Weighted Anderson clusters for a spin-½ Heisenberg branched chain with four sites and two pendant spins per cell

Each cell n ∈ ℤ has spins aₙ, bₙ, cₙ and dₙ of length ½ (ħ = 1), and

H = Σₙ [aₙ·bₙ + bₙ·cₙ + bₙ·dₙ + dₙ·bₙ₊₁].

Bound the ground-state energy per cell, e, by sharing each coupling among its copies in a finite cluster, equally and then optimally.

Gaps and percentage ranges come from the printed, rounded bounds, and the ranges are rounded outwards (lower ends down, upper ends up).

If the translates of K add up to H, then e is at least K's lowest level. All bounds are verified and rounded outwards. On the consecutive sites d₁, a₂, b₂, c₂, d₂ (written d₁…d₂), equal shares give

K = a₂·b₂ + b₂·c₂ + b₂·d₂ + d₁·b₂.

For total spin 3/2, with d₁ + a₂, d₁ + a₂ + b₂ and d₁ + a₂ + b₂ + c₂ of lengths (0, ½, 1), (1, ½, 1), (1, 3/2, 1) or (1, 3/2, 2), the matrix is [[1/2, 0, 0, 0], [0, −7/6, 5√2/12, √30/12], [0, 5√2/12, 7/24, −√15/24], [0, √30/12, −√15/24, 3/8]]. The sectors of K begin at −1 for total spin ½ (5 multiplets), −1.5 for 3/2 (4) and 1 for 5/2 (1). So e ≥ −1.5.

On a₁…d₂, equal shares give

K = (1/2) (a₁·b₁ + a₂·b₂ + b₁·c₁ + b₂·c₂ + b₁·d₁ + b₂·d₂) + d₁·b₂.

The sectors of K begin at −1.294 for total spin 0 (14 multiplets), −1.482 for 1 (28), −1.5651 for 2 (20), −0.675 for 3 (7) and 1 for 4 (1). So e ≥ −1.566.

The lowest multiplet has ⟨a₁·b₁⟩ = −0.46 and ⟨a₂·b₂⟩ = −0.31; ⟨b₁·c₁⟩ = −0.46 and ⟨b₂·c₂⟩ = −0.31; ⟨b₁·d₁⟩ = −0.262 and ⟨b₂·d₂⟩ = −0.310. To first order, moving part of a positive coupling to a copy with a higher mean raises the level, though the joint optimum need not follow this for every copy. Optimizing and rounding gives

K = 0.04 a₁·b₁ + 0.96 a₂·b₂ + 0.04 b₁·c₁ + 0.96 b₂·c₂ + 0.12 b₁·d₁ + 0.88 b₂·d₂ + d₁·b₂.

The sectors of K begin at −1.457 for total spin 0, −1.477 for 1, −1.4963 for 2, −1.380 for 3 and 1 for 4. So e ≥ −1.497.

Matrix-product states of bond dimension χ give e ≤ −1.462 (χ = 2), −1.4669 (χ = 4) and −1.4670 (χ = 8 to 48). For 13 of the 34 clusters tried, picked by their results, the table has the lower bound with equal shares, that level's total spin, and the bound with optimized shares. A gap is the distance to −1.4670 as a fraction of |e| ≈ 1.4670.

cluster | spins | states | equal shares | total spin | gap | optimized | gap | time
d₁…d₂ | 5 | 32 | −1.5 | 3/2 | 2.2% | −1.5 | 2.2% | 0.01 s
c₁…d₂ | 6 | 64 | −1.5 | degenerate | 2.2% | −1.5 | 2.2% | 0.01 s
b₁…d₂ | 7 | 128 | −1.626 | 3/2 | 11% | −1.500 | 2.2% | 0.04 s
a₁…d₂ | 8 | 256 | −1.566 | 2 | 6.7% | −1.497 | 2.0% | 0.06 s
a₁…a₃ | 9 | 512 | −1.566 | degenerate | 6.7% | −1.497 | 2.0% | 0.1 s
b₁…b₃ | 9 | 512 | −1.691 | 3/2 | 15% | −1.499 | 2.2% | 0.07 s
c₁…c₃ | 9 | 512 | −1.566 | degenerate | 6.7% | −1.497 | 2.0% | 0.1 s
d₁…d₃ | 9 | 512 | −1.485 | 5/2 | 1.2% | −1.481 | 0.95% | 0.1 s
c₁…d₃ | 10 | 1024 | −1.485 | degenerate | 1.2% | −1.481 | 0.95% | 0.1 s
b₁…d₃ | 11 | 2048 | −1.564 | 5/2 | 6.6% | −1.481 | 0.95% | 0.2 s
a₁…d₃ | 12 | 4096 | −1.520 | 3 | 3.6% | −1.479 | 0.82% | 1 s
d₁…d₄ | 13 | 8192 | −1.479 | 7/2 | 0.82% | −1.4740 | 0.48% | 0.8 s
c₁…d₄ | 14 | 16384 | −1.479 | degenerate | 0.82% | −1.4740 | 0.48% | 2 s

So −1.4740 ≤ e ≤ −1.4670. The lower bound comes from the row d₁…d₄, by a separate certificate that is not printed. The cluster b₁…b₃, which cuts a₁·b₁, d₀·b₁ on the left and b₃·c₃, b₃·d₃ on the right, leaves an optimized gap of 0.0320, which is 2.3 times the 0.0140 of d₁…d₃, which cuts b₁·d₁ on the left and d₃·b₄ on the right. On b₁…d₃ optimizing gains 0.083. With the rest kept equal, reweighting aₙ·bₙ alone recovers 0.2% of the unrounded gain; bₙ·cₙ alone, 35%; bₙ·dₙ alone, 4%; dₙ·bₙ₊₁ alone, 0.1% (separate gains need not add up).

On d₁…d₄, the rounded shares below, listed from left to right, prove e ≥ −1.4741. This cluster's −1.4740 in the table above uses the shares before rounding. At the optimum, some state of the lowest level gives all copies of a term one mean. The means are uncertified.

term | copies' means at equal shares | new shares | common mean at the optimum | trial state
aₙ·bₙ | −0.39, −0.40, −0.39 | 0.22, 0.56, 0.22 | −0.394 | −0.399
bₙ·cₙ | −0.39, −0.40, −0.39 | 0.22, 0.56, 0.22 | −0.394 | −0.399
bₙ·dₙ | −0.33, −0.34, −0.39 | 0.27, 0.54, 0.19 | −0.343 | −0.335
dₙ·bₙ₊₁ | −0.39, −0.34, −0.33 | 0.19, 0.54, 0.27 | −0.343 | −0.335

The classical energy is −1, so fluctuations deepen it by 46.7 to 47.4%. Linear spin-wave theory gives −1.4531, above [−1.4740, −1.4670].

With coupling J on dₙ·bₙ₊₁, the cluster a₁…d₂ has these rounded best shares. The upper bounds use χ ≤ 16.

J | equal-share bound | shares of aₙ·bₙ | bₙ·cₙ | bₙ·dₙ | e ≥ | e ≤
0.25 | −1.2890 | 0.1, 0.9 | 0.1, 0.9 | 0.14, 0.86 | −1.2853 | −1.2827
0.5 | −1.356 | 0.1, 0.9 | 0.1, 0.9 | 0.15, 0.85 | −1.3382 | −1.3294
1.5 | −1.848 | 0, 1 | 0, 1 | 0, 1 | −1.715 | −1.662
2 | −2.169 | 0, 1 | 0, 1 | 0, 1 | −1.975 | −1.909